Tsirelson's bound for a Bell operator with 4 + 3 observables

Hermitian operators Aᵢ on one system and Bⱼ on another all square to 1. Let E₀ be the least mean of H over all such operators and all states. Does the bound for numbers ±1 still hold?
  (a) H = A₁(B₁ + B₂ + B₃) + A₂(2B₁ − 2B₂ − 2B₃) + A₃(B₁ + B₂ + B₃) + A₄(2B₂ − 2B₃)
  (b) H = A₁(2B₁ + 2B₂ + B₃) + A₂(B₁ + 2B₂ + 2B₃) + A₃(2B₁ − B₂ − 2B₃) + A₄(2B₂ − 2B₃)
  (c) H = A₁(2B₁ + 2B₂ + 2B₃) + A₂(2B₁ + 3B₂ − 3B₃) + A₃(3B₁ − 2B₂ + 2B₃) + A₄(3B₂ − B₃)
  (d) H = A₁(2B₁ + 2B₂ + 2B₃) + A₂(B₁ + B₂ − B₃) + A₃(2B₁ + 3B₂ + B₃) + A₄(3B₂ − 2B₃)

Bounds are rounded outwards (lower ones down, upper ones up). Percentages come from the rounded numbers as printed.

(a) Write H = Σ AᵢCᵢ. With numbers ±1, the best A's give −Σ|Cᵢ|, and B₁ = 1 loses nothing. The signs of the B's give Σ|Cᵢ| = 8 for +++, 8 for ++−, 8 for +−+, 8 for +−−. So classically H ≥ −8.

For operators, with braces for anticommutators,
  C₁² = 3 + {B₁, B₂} + {B₁, B₃} + {B₂, B₃}
  C₂² = 12 − 4{B₁, B₂} − 4{B₁, B₃} + 4{B₂, B₃}
  C₃² = 3 + {B₁, B₂} + {B₁, B₃} + {B₂, B₃}
  C₄² = 8 − 4{B₂, B₃}
Weights are chosen roughly in proportion to 1/√⟨Cᵢ²⟩ at a numerical minimum of ⟨H⟩. The anticommutators cancel or fit into squares: W = 2C₁² + C₂² + 2C₃² + 2C₄² = 40. As ⟨AᵢCᵢ⟩² ≤ ⟨Cᵢ²⟩, Cauchy–Schwarz gives ⟨H⟩² ≤ (1/2 + 1 + 1/2 + 1/2)·40 = 100, and E₀ ≥ −10.

In a singlet, spin components along unit vectors a and b have the mean product −a·b, so an Aᵢ along Cᵢ gives minus its length. With Pauli matrices Z and X, take B₁ = Z, B₂ = (1/2)Z + (√3/2)X, B₃ = −(1/2)Z + (√3/2)X. Then
  C₁ = Z + √3 X, of length 2
  C₂ = 2Z − 2√3 X, of length 4
  C₃ = Z + √3 X, of length 2
  C₄ = 2Z, of length 2
and ⟨H⟩ = −10, which breaks the classical bound. The bounds meet, so E₀ = −10.

(b) The signs of the B's give Σ|Cᵢ| = 11 for +++, 11 for ++−, 7 for +−+, 9 for +−−. So classically H ≥ −11.

For operators,
  C₁² = 9 + 4{B₁, B₂} + 2{B₁, B₃} + 2{B₂, B₃}
  C₂² = 9 + 2{B₁, B₂} + 2{B₁, B₃} + 4{B₂, B₃}
  C₃² = 9 − 2{B₁, B₂} − 4{B₁, B₃} + 2{B₂, B₃}
  C₄² = 8 − 4{B₂, B₃}
Then W = 3C₁² + 3C₂² + 4C₃² + 5C₄² = 130 + 10{B₁, B₂} − 4{B₁, B₃} + 6{B₂, B₃} = 155 − [(1/3)(4B₁ − 6B₂ + 3B₃)² + (1/3)(−2B₁ + 3B₂)² + (1/3)B₁²] ≤ 155. So ⟨H⟩² ≤ (1/3 + 1/3 + 1/4 + 1/5)·155 = 2077/12, and E₀ ≥ −13.1562.

Take B₁ = Z, B₂ = (4/5)Z + (3/5)X, B₃ = X. Then
  C₁ = (18/5)Z + (11/5)X, of length √445/5
  C₂ = (13/5)Z + (16/5)X, of length √17
  C₃ = (6/5)Z − (13/5)X, of length √205/5
  C₄ = (8/5)Z − (4/5)X, of length 4√5/5
and ⟨H⟩ ≤ −12.9945, which breaks the classical bound.

Hence −13.1562 ≤ E₀ ≤ −12.9945, a gap of 8.1% of the trial state's violation of the classical bound (12.9945 − 11 = 1.9945).

(c) The signs of the B's give Σ|Cᵢ| = 13 for +++, 15 for ++−, 17 for +−+, 9 for +−−. So classically H ≥ −17.

For operators,
  C₁² = 12 + 4{B₁, B₂} + 4{B₁, B₃} + 4{B₂, B₃}
  C₂² = 22 + 6{B₁, B₂} − 6{B₁, B₃} − 9{B₂, B₃}
  C₃² = 17 − 6{B₁, B₂} + 6{B₁, B₃} − 4{B₂, B₃}
  C₄² = 10 − 3{B₂, B₃}
Then W = 5C₁² + 3C₂² + 3C₃² + 4C₄² = 217 + 20{B₁, B₂} + 20{B₁, B₃} − 31{B₂, B₃} = 292 − [(1/13)(13B₁ − 20B₂ − 20B₃)² + (3/13)(B₂ + B₃)²] ≤ 292. So ⟨H⟩² ≤ (1/5 + 1/3 + 1/3 + 1/4)·292 = 4891/15, and E₀ ≥ −18.0574.

Take B₁ = Z, B₂ = X, B₃ = (3/5)Z − (4/5)X. Then
  C₁ = (16/5)Z + (2/5)X, of length 2√65/5
  C₂ = (1/5)Z + (27/5)X, of length √730/5
  C₃ = (21/5)Z − (18/5)X, of length 3√85/5
  C₄ = −(3/5)Z + (19/5)X, of length √370/5
and ⟨H⟩ ≤ −18.0074, which breaks the classical bound.

Hence −18.0574 ≤ E₀ ≤ −18.0074, a gap of 5.0% of the trial state's violation of the classical bound (18.0074 − 17 = 1.0074).

(d) The signs of the B's give Σ|Cᵢ| = 14 for +++, 14 for ++−, 8 for +−+, 6 for +−−. So classically H ≥ −14.

For operators,
  C₁² = 12 + 4{B₁, B₂} + 4{B₁, B₃} + 4{B₂, B₃}
  C₂² = 3 + {B₁, B₂} − {B₁, B₃} − {B₂, B₃}
  C₃² = 14 + 6{B₁, B₂} + 2{B₁, B₃} + 3{B₂, B₃}
  C₄² = 13 − 6{B₂, B₃}
Then W = 2C₁² + 4C₂² + 2C₃² + 3C₄² = 103 + 24{B₁, B₂} + 8{B₁, B₃} − 8{B₂, B₃} = 154 − [(8/3)(3B₁ − 3B₂ − B₃)² + (1/3)B₃²] ≤ 154. So ⟨H⟩² ≤ (1/2 + 1/4 + 1/2 + 1/3)·154 = 1463/6, and E₀ ≥ −15.6152.

Take B₁ = Z, B₂ = (12/13)Z + (5/13)X, B₃ = (5/13)Z − (12/13)X. Then
  C₁ = (60/13)Z − (14/13)X, of length 2√949/13
  C₂ = (20/13)Z + (17/13)X, of length √689/13
  C₃ = (67/13)Z + (3/13)X, of length √4498/13
  C₄ = 2Z + 3X, of length √13
and ⟨H⟩ ≤ −15.5230, which breaks the classical bound.

Hence −15.6152 ≤ E₀ ≤ −15.5230, a gap of 6.1% of the trial state's violation of the classical bound (15.523 − 14 = 1.523).